Casimir bounds for Fe₁₄ as an elongated hexagonal bipyramid

All 14 sites are Fe³⁺ (s = 5/2). H = Σ J Sᵢ·Sⱼ over 30 bonds (model values, cm⁻¹):
J = 60 on the path 1–2–…–6, the path 7–8–…–12, 1–6, 1–7, 1–13, 2–8, 2–13, 3–9, 3–13, 4–10, 4–13, 5–11, 5–13, 6–12, 6–13, 7–12, 7–14, 8–14, 9–14, 10–14, 11–14, 12–14
Bound E₀, the lowest of its 7.8×10¹⁰ energies, by splitting H into solvable pieces.

Bounds, including those in the coupled state's steps, are rounded outwards (lower ones down, upper ones up). Gaps, the slack and its shares come from the printed numbers.

If H is a sum of pieces, E₀ is at least the sum of their lowest eigenvalues. S(A) sums the spins on the sites A, so S(A)² = Σ s(s+1) + 2Σ Sᵢ·Sⱼ. Two such spins of sizes a and b, coupled to c (written a ⊗ b → c), have S(A)·S(B) = [c(c+1) − a(a+1) − b(b+1)]/2. Images are under the 24 symmetries generated by (1 2)(3 6)(4 5)(7 8)(9 12)(10 11), (1 6 5 4 3 2)(7 12 11 10 9 8) and (1 7)(2 8)(3 9)(4 10)(5 11)(6 12)(13 14).

Minimizing each bond, E₀ ≥ −30×60×(5/2)×(5/2 + 1) = −15750. That would need S₁₃·S(1…6) = −6×8.75 = −52.5, below its minimum −40.

A star is a site with some of its neighbours. A linear program shares the couplings among stars:
  30 S₁₃·S(1…6) ≥ −30×(5/2)×(15 + 1) = −1200; likewise S₁₄·S(7…12)
  30 S₁·S(2,6,7,13) ≥ −30×(5/2)×(10 + 1) = −825 [12 images]
Pairs in several pieces get their full J: 2×30 = 60 on 1–2, 1–7, 1–13 (and pairs equivalent by symmetry). So E₀ ≥ −2×1200 − 12×825 = −12300. No weights do better: ⟨Sᵢ·Sⱼ⟩ = −6.25 on 1–2; −25/3 on 1–7; −20/3 on 1–13 (and images) obeys all such inequalities at this energy. But it makes S(1,2,13)² = 26.25 + 2×(−6.25 − 2×20/3) = −155/12, below its minimum 0.75.

Adding triangles:
  15 S₁·S(2,7) ≥ −15×(5/2)×(5 + 1) = −225 [24 images]
  15 S(1,2,13)² ≥ 15×(1/2)×(3/2) = 11.25 [12 images]
Pairs in several pieces get their full J: 30 + 2×15 = 60 on 1–2; 4×15 = 60 on 1–7; 2×30 = 60 on 1–13 (and pairs equivalent by symmetry). Subtract the squares' s(s+1) terms, 540×8.75 = 4725. So E₀ ≥ −24×225 + 12×11.25 − 4725 = −9990. Bicliques such as S(1,3)·S(2,13) gain nothing.

S(A)², S(B)² and S(A)·S(B) commute, so mixed pieces are solvable too, bonded or not:
  −2.8 S₁·S(2,3,8,12,14) + 0.6 S(2,3,8,12,14)² is least at 5/2 ⊗ 11/2 → 8: −2.8×13.75 + 0.6×35.75 = −17.05 [24 images]
  −0.4 S₁·S(2,8,10,12,14) + 0.1 S(2,8,10,12,14)² is least at 5/2 ⊗ 9/2 → 7: −0.4×11.25 + 0.1×24.75 = −2.025 [24 images]
  −0.8 S(1,2,7)·S(9,11,14) + 0.6 S(1,2,7)² + 0.2 S(9,11,14)² is least at 1/2 ⊗ 1/2 → 1: −0.8×0.25 + 0.6×0.75 + 0.2×0.75 = 0.4 [24 images]
  27.6 S₁·S(2,6,7,13) + 4.3 S(2,6,7,13)² is least at 5/2 ⊗ 8 → 11/2: 27.6×(−22.5) + 4.3×72 = −311.4 [12 images]
  −3.6 S₁·S(7,8,12,14) + 1.5 S(7,8,12,14)² is least at 5/2 ⊗ 3 → 11/2: −3.6×7.5 + 1.5×12 = −9 [12 images]
  −0.2 S(1,13)·S(7,8,12) + 0.1 S(1,13)² + 0.1 S(7,8,12)² is least at 0 ⊗ 1/2 → 1/2: −0.2×0 + 0.1×0 + 0.1×0.75 = 0.075 [12 images]
  −7.4 S₁·S₃ ≥ −7.4×(5/2)×(5/2) = −46.25 [12 images]
  2 S₁·S₇ ≥ −2×(5/2)×(5/2 + 1) = −17.5; likewise S₂·S₈, S₃·S₉, S₄·S₁₀, S₅·S₁₁ and S₆·S₁₂
Pairs in several pieces get their full J: 2×27.6 + 2×3 + 4×1.2 + 2×0.2 − 2×0.4 − 2×2.8 = 60 on 1–2; 8.6 + 3 + 2×1.2 + 2×0.4 + 7×0.2 − 4×0.8 − 2×2.8 − 7.4 = 0 on 1–3; 2×27.6 + 2 + 8×1.2 + 4×0.2 − 2×0.2 − 2×3.6 = 60 on 1–7; 2×8.6 + 4×1.2 − 2×0.2 − 4×0.4 − 2×0.8 − 4×2.8 − 2×3.6 = 0 on 1–8; 2×1.2 + 4×0.2 − 4×0.8 = 0 on 1–9; 4×1.2 − 4×0.4 − 4×0.8 = 0 on 1–10; 27.6 + 2×8.6 + 3×3 + 4×1.2 + 4×0.4 + 7×0.2 − 2×0.8 = 60 on 1–13; 8.6 + 4×1.2 + 2×0.2 − 3×0.2 − 2×0.4 − 4×0.8 − 2×2.8 − 3.6 = 0 on 1–14 (and pairs equivalent by symmetry). Subtract the squares' s(s+1) terms, 426×8.75 = 3727.5. So E₀ ≥ −24×17.05 − 24×2.025 + 24×0.4 − 12×311.4 − 12×9 + 12×0.075 − 12×46.25 − 6×17.5 − 3727.5 = −8679.6.

Any state's mean energy bounds E₀ from above. A collinear state with 2, 4, 6, 7, 9, 11 down frustrates 1–13, 3–13, 5–13, 8–14, 10–14, 12–14 and gives −24×375 + 6×375 = −6750. In a coupled state Sᵢ acts as gᵢS(A) (projection theorem), with g = 1 at first. Joining A to B adds the energy K times the product S(A)·S(B), where K = Σ J gᵢgⱼ over the bonds between them:
  Align S(1,3) to 5: g = 1/2.
  Align S(2,4,6) to 15/2: g = 1/3.
  Align S(7,9) to 5: g = 1/2.
  Align S(8,10,12) to 15/2: g = 1/3.
  S(2,4,6) with S₁₃, 15/2 ⊗ 5/2 → 7: product (56 − 63.75 − 8.75)/2 = −8.25, K = 3×60×(1/3) = 60, energy −495; g scales by (63.75 − 8.25)/56 = 111/112 and 1/112.
  S(2,4,6,13) with S(7,9), 7 ⊗ 5 → 12: product (156 − 56 − 30)/2 = 35, K = 0, energy 0; g scales by (56 + 35)/156 = 7/12 and 5/12.
  S(1,3) with S(2,4,6,7,9,13), 5 ⊗ 12 → 7: product (56 − 30 − 156)/2 = −65, K = 4×60×(37/192)×(1/2) + 2×60×(5/24)×(1/2) + 2×60×(1/192)×(1/2) = 35.9375, energy −2335.9375; g scales by (30 − 65)/56 = −5/8 and 13/8.
  S(1,2,3,4,6,7,9,13) with S₁₁, 7 ⊗ 5/2 → 19/2: product (99.75 − 56 − 8.75)/2 = 17.5, K = 0, energy 0; g scales by (56 + 17.5)/99.75 = 14/19 and 5/19.
  S(8,10,12) with S₁₄, 15/2 ⊗ 5/2 → 7: product (56 − 63.75 − 8.75)/2 = −8.25, K = 3×60×(1/3) = 60, energy −495; g scales by (63.75 − 8.25)/56 = 111/112 and 1/112.
  S₅ with S(8,10,12,14), 5/2 ⊗ 7 → 19/2: product (99.75 − 8.75 − 56)/2 = 17.5, K = 0, energy 0; g scales by (8.75 + 17.5)/99.75 = 5/19 and 14/19.
  S(1,2,3,4,6,7,9,11,13) with S(5,8,10,12,14), 19/2 ⊗ 19/2 → 0: product (0 − 99.75 − 99.75)/2 = −99.75, K > 44.2114, energy < −4410.08.
So E₀ ≤ −2×495 − 2335.9375 − 4410.08 < −7736.0, with S = 0.

method | certified E₀ | relative gap to −8149.6
30 bonds | ≥ −15750.0 | 93%
+ 246 stars | ≥ −12300.0 | 51%
+ 12 triangles | ≥ −9990.0 | 23%
+ 18 bicliques | ≥ −9990.0 | 23%
126 pieces as above | ≥ −8679.6 | 6.5%
best mixed pieces found on pairs, ≤ 6 connected sites, stars or bicliques (0.1 s) | ≥ −8648.4 | 6.1%
SDP, ⟨O†O⟩ ≥ 0 for O linear in the spins (10 moments, <0.1 s) | ≥ −10237.6 | 26%
SDP, O quadratic (248 moments, 0.4 s) | ≥ −8247.1 | 1.2%
collinear | ≤ −6750.0 | 17%
coupled | ≤ −7736.0 | 5.1%
matrix-product state (80 multiplets kept, S = 0, 4 s) | ≤ −8149.6 | 0

Uncertified ⟨Sᵢ·Sⱼ⟩, averaged over images, in the matrix-product state (coupled state in brackets): −6.00 (−6.18) on 1–2, −6.77 (−6.21) on 1–7, −1.94 (−1.46) on 1–13. The last split's slack, −8149.6 + 8679.6 = 530, divides among its pieces by how far their means in that state (from unrounded correlations) exceed their minima:
piece | mean | minimum | share with images
27.6 S₁·S(2,6,7,13) + 4.3 S(2,6,7,13)² | −300 | −311.4 | 26%
−2.8 S₁·S(2,3,8,12,14) + 0.6 S(2,3,8,12,14)² | −11.4 | −17.05 | 26%
−3.6 S₁·S(7,8,12,14) + 1.5 S(7,8,12,14)² | −1.8 | −9 | 16%
−0.8 S(1,2,7)·S(9,11,14) + 0.6 S(1,2,7)² + 0.2 S(9,11,14)² | 3.9 | 0.4 | 16%
−7.4 S₁·S₃ | −44.0 | −46.25 | 5%
2 S₁·S₇ | −13.5 | −17.5 | 5%
−0.4 S₁·S(2,8,10,12,14) + 0.1 S(2,8,10,12,14)² | −1.1 | −2.025 | 4%
−0.2 S(1,13)·S(7,8,12) + 0.1 S(1,13)² + 0.1 S(7,8,12)² | 1.2 | 0.075 | 3%
Rounding makes the shares total 101%.